Testing whether energies add for a quartic double well

A particle on the line has H = −d²/dx² + V with V = x⁴/2 − 4x² + x/2 (ħ²/2m = 1). E₀ is its lowest energy. Let e₁ and e₂ be the corresponding energies with V replaced by V₁ = x⁴/4 + x/2 and by V₂ = x⁴/4 − 4x². Prove or refute the claim E₀ ≥ e₁ + e₂.

Bounds are rounded outwards (lower ones down, upper ones up). Percentages and bounds on e₁ + e₂ come from the rounded numbers as printed.

Adding the two Hamiltonians counts the kinetic energy twice, so the claim is not automatic. For real W(x), integrating ‖ψ′ + Wψ‖² by parts gives H = A†A + U, with A = d/dx + W and U = V + W′ − W². As A†A ≥ 0, H ≥ inf U, and a number lies under U if the difference can be written with no negative term.

For V₁. Take ψ = φ = e^(−(x + 1/3)²/2), so that ψ′/φ = −x − 1/3. Averaging over the normalized φ², x is Gaussian with mean −1/3 and variance 1/2, so ⟨x⟩ = −1/3, ⟨x²⟩ = 11/18 and ⟨x⁴⟩ = 355/324. Then
  kinetic = ⟨x² + 2x/3 + 1/9⟩ = 11/18 − 2/9 + 1/9 = 1/2
  potential = ⟨x⁴/4 + x/2⟩ = 355/1296 − 1/6 = 139/1296
and e₁ ≤ 1/2 + 139/1296 = 787/1296 < 0.61.

For V₂. Take ψ = φ = e^(−4(x + 11/4)²/3), so that ψ′/φ = −8x/3 − 22/3. Averaging over the normalized φ², x is Gaussian with mean −11/4 and variance 3/16, so ⟨x⟩ = −11/4, ⟨x²⟩ = 31/4 and ⟨x⁴⟩ = 8423/128. Then
  kinetic = ⟨64x²/9 + 352x/9 + 484/9⟩ = 496/9 − 968/9 + 484/9 = 4/3
  potential = ⟨x⁴/4 − 4x²⟩ = 8423/512 − 31 = −7449/512
and e₂ ≤ 4/3 − 7449/512 = −20299/1536 < −13.21.

For V. With W = ax², U = (1/2 − a²)x⁴ − 4x² + (2a + 1/2)x, and inf U is largest near a = −0.117. For W = −x²/4,
  W′ = −x/2 and W² = x⁴/16
  U = 7x⁴/16 − 4x²
  U + 64/7 = 7x⁴/16 − 4x² + 64/7 = (7/16)(x² − 32/7)² ≥ 0
so E₀ ≥ −64/7 > −9.15.

So e₁ + e₂ ≤ −12.60 < −9.15 ≤ E₀, and the claim is true here. Numerically (uncertified) e₁ ≈ 0.586, e₂ ≈ −13.238 and E₀ ≈ −6.245, so the sum is off by 232% of the zero-point energy (2.76).